An electron in a hard sphere with an electric field

In atomic units and without spin, H = ½p² + 6z in the continuum ball r < 1, with ψ = 0 at its wall. Enclose E, the lowest level with L_z = 0. Levels are counted within that sector.

Bounds are rounded outwards (lower ones and floors down, upper ones up). Gaps come from the printed numbers.

Split off U = 6z, which is at least −6 in the ball. The rest separates, and local energies bound its first levels:
level | orbital | at least | with U = −6
1 | 1s | 4.93 | −1.07
2 | 2p | 10.09 | 4.09
3 | 3d | 16.60 | 10.60

Try f = (1 − r)Y(0, 0), where Y(ℓ, m) are normalized spherical harmonics with Condon–Shortley signs.
  zY(0, 0) = r[(√3/3)Y(1, 0)], and ⟨r⟩ = 1/2.
With ⟨½p²⟩ = 5, E ≤ 5, and the variance is 8.429. Temple's bound E ≥ ⟨H⟩ − variance/(ρ − ⟨H⟩) needs a floor ρ under level 2 but above ⟨H⟩, and 4.09 is too low.

To raise it, replace U by sU − 6(1 − s), so that every level rises with s. A floor ρ for one level then stays valid at larger s. There, each negative root of (H − ρ)v = μ(H − ρ)²v in a basis gives a floor ρ + 1/μ for one of the levels below (Lehmann). With 105 polynomials, and each s chosen beforehand from their Ritz values:
s | floor used | new floors, from level 1 | seconds, given the matrices
1 | 10.60 for level 3 | 4.31, 10.05 | 0.005
With ρ = 10.05 as the floor for level 2, the single function f gives E ≥ 5.000 − 8.429/5.05 ≥ 3.3. Two orthogonal functions, each normalized, have:
function | row of H | row of H² | coefficient
(1 − r)Y(0, 0) | 5.00, 1.85 | 33.43, 29.16 | 5
r(1 − r)Y(1, 0) | 1.85, 10.50 | 29.16, 149.00 | −1
That mixture has ⟨H⟩ ≈ 117/26 ≈ 4.50, ⟨H²⟩ ≈ 693.15/26 ≈ 26.66 and variance 6.41, so 3.3 ≤ E ≤ 4.5.

Lehmann's lower bound is Temple's for the best mixture. Here it and Ritz's upper bound use polynomials in r, x, y and z that vanish at the wall, and Δ ≈ 5.75 is the distance to level 2.
degree | functions | Lehmann from 10.05 | Ritz | gap/Δ | seconds, given the matrices
1 | 1 | 3.3 | 5.1 | 0.31 | 0.004
2 | 3 | 3.4 | 4.5 | 0.19 | 0.004
3 | 6 | 4.294 | 4.325 | 0.0054 | 0.004
4 | 10 | 4.3084 | 4.3108 | 4.2e-4 | 0.004
5 | 15 | 4.31006 | 4.31040 | 5.9e-5 | 0.004
7 | 28 | 4.31036921 | 4.31036995 | 1.3e-7 | 0.004
The first floor, 4.09, is below E itself.

The best function has ⟨z⟩ ≈ −0.199 (f has 0), and its largest weights are 0.89436 on Y(0, 0), 0.10303 on Y(1, 0), 0.00258 on Y(2, 0), 2.7e-5 on Y(3, 0) and 1.4e-7 on Y(4, 0) (uncertified).

Scaling the applied field:
factor | steps in s | level 2's floor before | after | lower | upper
0.1 | 1 | 9.49 | 10.09 | 4.9282 | 4.9283
0.3 | 1 | 8.29 | 10.09 | 4.8761 | 4.8762
0.7 | 1 | 5.89 | 10.08 | 4.6218 | 4.6219
1 | 1 | 4.09 | 10.05 | 4.3103 | 4.3104
1.3 | 2 | 2.29 | 10.01 | 3.9083 | 3.9084